Delsarte–Yudin bounds for 38 pure states on ℂP⁴ with the Coulomb repulsion 1/r

N = 38 pure states of a system with 5 levels act as classical particles. Unit vectors x and y have the distance r = √(1 − |⟨x,y⟩|²). The energy E sums 1/r over all 703 pairs, and E₀ is its minimum.

Bounds are rounded outwards (lower ones down, upper ones up). Gaps come from the printed bounds, and shares of the gap are rounded so that they add up.

With t = |⟨x,y⟩|², a pair has f(t) = 1/(1 − t)^(1/2). The zonal polynomials of ℂP⁴ are P₁ = (5t − 1)/4, P₂ = (21t² − 12t + 1)/10, P₃ = (84t³ − 84t² + 21t − 1)/20, P₄ = (330t⁴ − 480t³ + 216t² − 32t + 1)/35, … By the addition theorem, each structure factor S_k = 1 + (1/19) Σ_pairs P_k(t) is a sum of squares. For h = Σ c_k P_k,
E = 722 c₀ − 19 h(1) + Σ_pairs (f − h) + 19 Σ_(k≥1) c_k S_k,
so E₀ ≥ 722 c₀ − 19 h(1) if h ≤ f and c₁, c₂, … ≥ 0.

Where should h touch f? The uniform moments are ⟨t^j⟩ = 1/5, 1/15, 1/35, … If S₁ to S_m vanished, a particle's 37 partners would have Σ t^j = 38⟨t^j⟩ − 1 = 33/5, 23/15, 3/35, … up to j = m. Rule m, the Gauss or Radau quadrature for these sums, puts w partners at each root t of a polynomial. As f's derivatives are nonnegative, its Hermite interpolant there is an h ≤ f. Each has c_k ≥ 0, and proves E₀ ≥ 19 Σ w f. The last column is the rule's own 1 + Σ w P_(m+1)(t), which no real configuration can make negative. All entries are calculated from the unrounded t and w.
m | polynomial | t (w) | f(t) | lower bound | S_(m+1)
1 | 185t − 33 | 0.178 (37) | 1.103 | 775.56 | −0.75
2 | t(99t − 23) | 0 (8.59), 0.232 (28.41) | 1.000, 1.141 | 779.284 | 1.1
At m = 3, 273t² + 144t − 37 has a root outside (0, 1). Rule 2 has S₄ = 1.4, S₅ = 0.60, S₆ = 1.2, S₇ = 0.96, S₈ = 0.98, and nothing negative up to k = 14, so by duality those degrees add nothing.

For an explicit h of degree 2, round the nodes to 0, 0.25, 0.25 (doubled where h is tangent). Calculated unrounded and shown to 6 decimals, f's divided differences are
order 0: 1, 1.154701, 1.154701
order 1: 0.618802, 0.7698
order 2: 0.603993
h = 1 + 0.618802t + 0.603993t(t − 0.25)
= 1 + 0.467804t + 0.603993t²
= 1.133827 + 0.650354 P₁ + 0.287616 P₂.
Here f − h = t(t − 0.25)² f⁽³⁾(ξ)/6 ≥ 0, h(1) = 2.071797 and E₀ ≥ 779.25.

The best of 1000 numerical descents has, numerically, 38 inequivalent sites, with t from 9×10⁻⁵ to 0.329. Its verified energy gives 779.284 ≤ E₀ ≤ 779.538. Random positions average 803.43, so the correlation energy (the amount that the upper bound saves) is 23.89. Relative to the correlation energy, the gap is 17% at degree 1 and 1.1% at 2.

Of the remaining gap of 0.254, Σ (f − h) supplies 93.3% (all shares are uncertified, and from unrounded values). Here the trial's pairs are assigned to the relaxed optimum's nearest shell in t:
r | partners, relaxed | partners, trial | share of gap
0.876 | 28.4 | 26.74 | 53.3%
1.000 | 8.59 | 10.26 | 40.0%
The S_k supply 6.7%. Forbidding P_k at degree 2 adds the last column to the relative gap. A 0 means zero within the solvers' tolerance.
k | c_k | relaxed S_k | trial S_k | share of gap | loss
1 | 0.644 | 0 | 4.5×10⁻⁵ | 0.2% | 319%
2 | 0.277 | 0 | 0.0031 | 6.5% | 16%

No slack term can exceed the gap, so a ground state has every r ≥ 0.52 (by interval bounds on the last f − h; the trial's least is 0.819) and S₁ ≤ 0.254/(19c₁) ≤ 0.021.